Anticommuting sets for a cluster–Ising model on a square with a triangular roof

Each site has a spin ½ with Pauli matrices X, Y, Z, and a string is a product of these. Enclose the lowest eigenvalue E₀ of
  (a) H = −2X₁Z₂Z₄Z₅ − 4Z₁X₂Z₃Z₅ − Z₂X₃Z₄ − 2Z₁Z₃X₄ − Z₁Z₂X₅ − 2Z₁Z₂ − 2Z₁Z₄ + 2Z₁Z₅ + 3Z₂Z₃ + 3Z₂Z₅ + 2Z₃Z₄
  (b) H = −X₁Z₂Z₄Z₅ − Z₁X₂Z₃Z₅ − Z₂X₃Z₄ − Z₁Z₃X₄ − Z₁Z₂X₅ − 4Y₁Y₂ − 4Y₁Y₄ − 4Y₁Y₅ − 4Y₂Y₃ − 4Y₂Y₅ − 4Y₃Y₄

Bounds are rounded outwards (lower ones down, upper ones up). Percentages come from the rounded numbers as printed.

(a) Giving each term its own lowest eigenvalue, E₀ ≥ −24. These terms anticommute:
  X₁Z₂Z₄Z₅ with Z₁Z₂, Z₁Z₄, Z₁Z₅
  Z₁X₂Z₃Z₅ with Z₁Z₂, Z₂Z₃, Z₂Z₅
  Z₂X₃Z₄ with Z₂Z₃, Z₃Z₄
  Z₁Z₃X₄ with Z₁Z₄, Z₃Z₄
  Z₁Z₂X₅ with Z₁Z₅, Z₂Z₅
A sum Σ aP of mutually anticommuting strings squares to Σ a², so it is at least −√(Σ a²). Splitting the terms into such groups,
  3Z₂Z₃ − Z₂X₃Z₄ ≥ −√(9 + 1) = −√10
  −2Z₁Z₃X₄ + 2Z₃Z₄ ≥ −√(4 + 4) = −2√2
  −2Z₁Z₄ − 2X₁Z₂Z₄Z₅ ≥ −√(4 + 4) = −2√2
  −Z₁Z₂X₅ + 2Z₁Z₅ ≥ −√(1 + 4) = −√5
  3Z₂Z₅ − 4Z₁X₂Z₃Z₅ ≥ −√(9 + 16) = −5
  −2Z₁Z₂ ≥ −2
and E₀ ≥ −7 − 4√2 − √5 − √10 ≥ −18.0552.

Putting a = ⟨P⟩ gives Σ⟨P⟩² ≤ 1 on any such set. These inequalities can be added with weights, even where the sets overlap. The weighted sets
  4 × {Z₁Z₃X₄, Z₁Z₄}
  1 × {Z₂X₃Z₄, Z₂Z₃}
  2 × {Z₁Z₃X₄, Z₃Z₄}
  2 × {Z₂X₃Z₄, Z₃Z₄}
  3 × {Z₁Z₂X₅, Z₁Z₅}
  5 × {Z₁X₂Z₃Z₅, Z₂Z₃}
  6 × {Z₁X₂Z₃Z₅, Z₂Z₅}
  4 × {X₁Z₂Z₄Z₅, Z₁Z₂}
  1 × {X₁Z₂Z₄Z₅, Z₁Z₅}
add up to 5⟨X₁Z₂Z₄Z₅⟩² + 11⟨Z₁X₂Z₃Z₅⟩² + 3⟨Z₂X₃Z₄⟩² + 6⟨Z₁Z₃X₄⟩² + 3⟨Z₁Z₂X₅⟩² + 4⟨Z₁Z₂⟩² + 4⟨Z₁Z₄⟩² + 4⟨Z₁Z₅⟩² + 6⟨Z₂Z₃⟩² + 6⟨Z₂Z₅⟩² + 4⟨Z₃Z₄⟩² ≤ 28. By Cauchy–Schwarz, with each squared coupling divided by its coefficient in that sum,
  ⟨H⟩² ≤ 28·(4/5 + 16/11 + 1/3 + 4/6 + 1/3 + 4/4 + 4/4 + 4/4 + 9/6 + 9/6 + 4/4) = 48916/165,
so E₀ ≥ −17.2181.

For an upper bound, take these blocks side by side (unnormalized, with Z = 1 on ↑):
  |↑↓↑⟩ − 2|↓↑↑⟩ + 7|↓↓↑⟩ + |↓↓↓⟩ on sites 1, 2 and 5, with ⟨Z₁⟩ = −53/55, ⟨Z₂⟩ = −47/55, ⟨Z₁Z₂⟩ = 9/11, ⟨Z₁Z₅⟩ = −51/55, ⟨Z₂Z₅⟩ = −9/11, ⟨X₁Z₂Z₅⟩ = −14/55, ⟨Z₁X₂Z₅⟩ = 28/55, ⟨Z₁Z₂X₅⟩ = 14/55
  |↑↑⟩ − 5|↑↓⟩ on sites 3 and 4, with ⟨Z₃⟩ = 1, ⟨Z₄⟩ = ⟨Z₃Z₄⟩ = −12/13, ⟨X₃Z₄⟩ = 0, ⟨Z₃X₄⟩ = −5/13
A term's mean is the product of its parts' means in the blocks. This gives ⟨H⟩ = −2·(−14/55)·(−12/13) − 4·(28/55) − 2·(−53/55)·(−5/13) − 14/55 − 2·(9/11) − 2·(−53/55)·(−12/13) + 2·(−51/55) + 3·(−47/55) + 3·(−9/11) + 2·(−12/13) = −172/11 ≤ −15.6363.

Hence −17.2181 ≤ E₀ ≤ −15.6363, a gap of 10% of the trial energy's depth below the spectrum's mean (at 0). Numerically (uncertified) E₀ ≈ −16.0758, so the lower bound has 72% of the slack. In the numerical ground state the sets have Σ⟨P⟩² ≈ 0.91, 0.80, 0.95, 0.79, 0.88, 0.95, 0.95, 0.81, 0.94. Equality in the bound would need, among other things, ⟨X₁Z₂Z₄Z₅⟩ ≈ 0.65, ⟨Z₁X₂Z₃Z₅⟩ ≈ 0.59 and ⟨Z₁Z₂X₅⟩ ≈ 0.54, where that state has 0.38, 0.48 and 0.29.

(b) Term by term, E₀ ≥ −29. These terms anticommute:
  X₁Z₂Z₄Z₅ with Y₂Y₃, Y₃Y₄
  Z₁X₂Z₃Z₅ with Y₁Y₄, Y₃Y₄
  Z₂X₃Z₄ with Y₁Y₂, Y₁Y₄, Y₂Y₅
  Z₁Z₃X₄ with Y₁Y₂, Y₁Y₅, Y₂Y₃
  Z₁Z₂X₅ with Y₁Y₄, Y₂Y₃
Grouping the terms,
  −4Y₂Y₃ − X₁Z₂Z₄Z₅ ≥ −√(16 + 1) = −√17
  −Z₁Z₃X₄ − 4Y₁Y₅ ≥ −√(1 + 16) = −√17
  −Z₂X₃Z₄ − 4Y₂Y₅ ≥ −√(1 + 16) = −√17
  −4Y₁Y₄ − Z₁Z₂X₅ ≥ −√(16 + 1) = −√17
  −4Y₃Y₄ − Z₁X₂Z₃Z₅ ≥ −√(16 + 1) = −√17
  −4Y₁Y₂ ≥ −4
and E₀ ≥ −4 − 5√17 ≥ −24.6156.

The weighted sets
  1 × {Z₁Z₃X₄, Y₁Y₂}
  1 × {Z₂X₃Z₄, Y₁Y₂}
  2 × {Z₁Z₂X₅, Y₂Y₃}
  2 × {Z₁X₂Z₃Z₅, Y₁Y₄}
  2 × {X₁Z₂Z₄Z₅, Y₃Y₄}
  2 × {Z₁Z₃X₄, Y₁Y₅}
  2 × {Z₂X₃Z₄, Y₂Y₅}
add up to 2⟨X₁Z₂Z₄Z₅⟩² + 2⟨Z₁X₂Z₃Z₅⟩² + 3⟨Z₂X₃Z₄⟩² + 3⟨Z₁Z₃X₄⟩² + 2⟨Z₁Z₂X₅⟩² + 2⟨Y₁Y₂⟩² + 2⟨Y₁Y₄⟩² + 2⟨Y₁Y₅⟩² + 2⟨Y₂Y₃⟩² + 2⟨Y₂Y₅⟩² + 2⟨Y₃Y₄⟩² ≤ 12. By Cauchy–Schwarz,
  ⟨H⟩² ≤ 12·(1/2 + 1/2 + 1/3 + 1/3 + 1/2 + 16/2 + 16/2 + 16/2 + 16/2 + 16/2 + 16/2) = 602,
so E₀ ≥ −√602 ≥ −24.5357.

For an upper bound, take the uniform mixture with Y₁Y₂ = Y₂Y₃ = Y₁Y₄ = Y₂Y₅ = 1. Only products of the fixed strings have nonzero means, so ⟨X₁Z₂Z₄Z₅⟩ = ⟨Z₁X₂Z₃Z₅⟩ = ⟨Z₂X₃Z₄⟩ = ⟨Z₁Z₃X₄⟩ = ⟨Z₁Z₂X₅⟩ = 0, ⟨Y₁Y₅⟩ = ⟨Y₃Y₄⟩ = 1. This gives ⟨H⟩ = −4 − 4 − 4 − 4 − 4 − 4 = −24.

Hence −24.5357 ≤ E₀ ≤ −24, a gap of 2.2% of the trial energy's depth below the spectrum's mean (at 0). Numerically E₀ ≈ −24.2953, so the upper bound has 55% of the slack. In the ground state the sets have Σ⟨P⟩² ≈ 0.99, 0.99, 0.98, 0.98, 0.98, 1.00, 1.00. Equality in the bound would need, among other things, ⟨X₁Z₂Z₄Z₅⟩ ≈ 0.24, ⟨Z₁X₂Z₃Z₅⟩ ≈ 0.24 and ⟨Z₁Z₂X₅⟩ ≈ 0.24, where that state has 0.15, 0.15 and 0.15.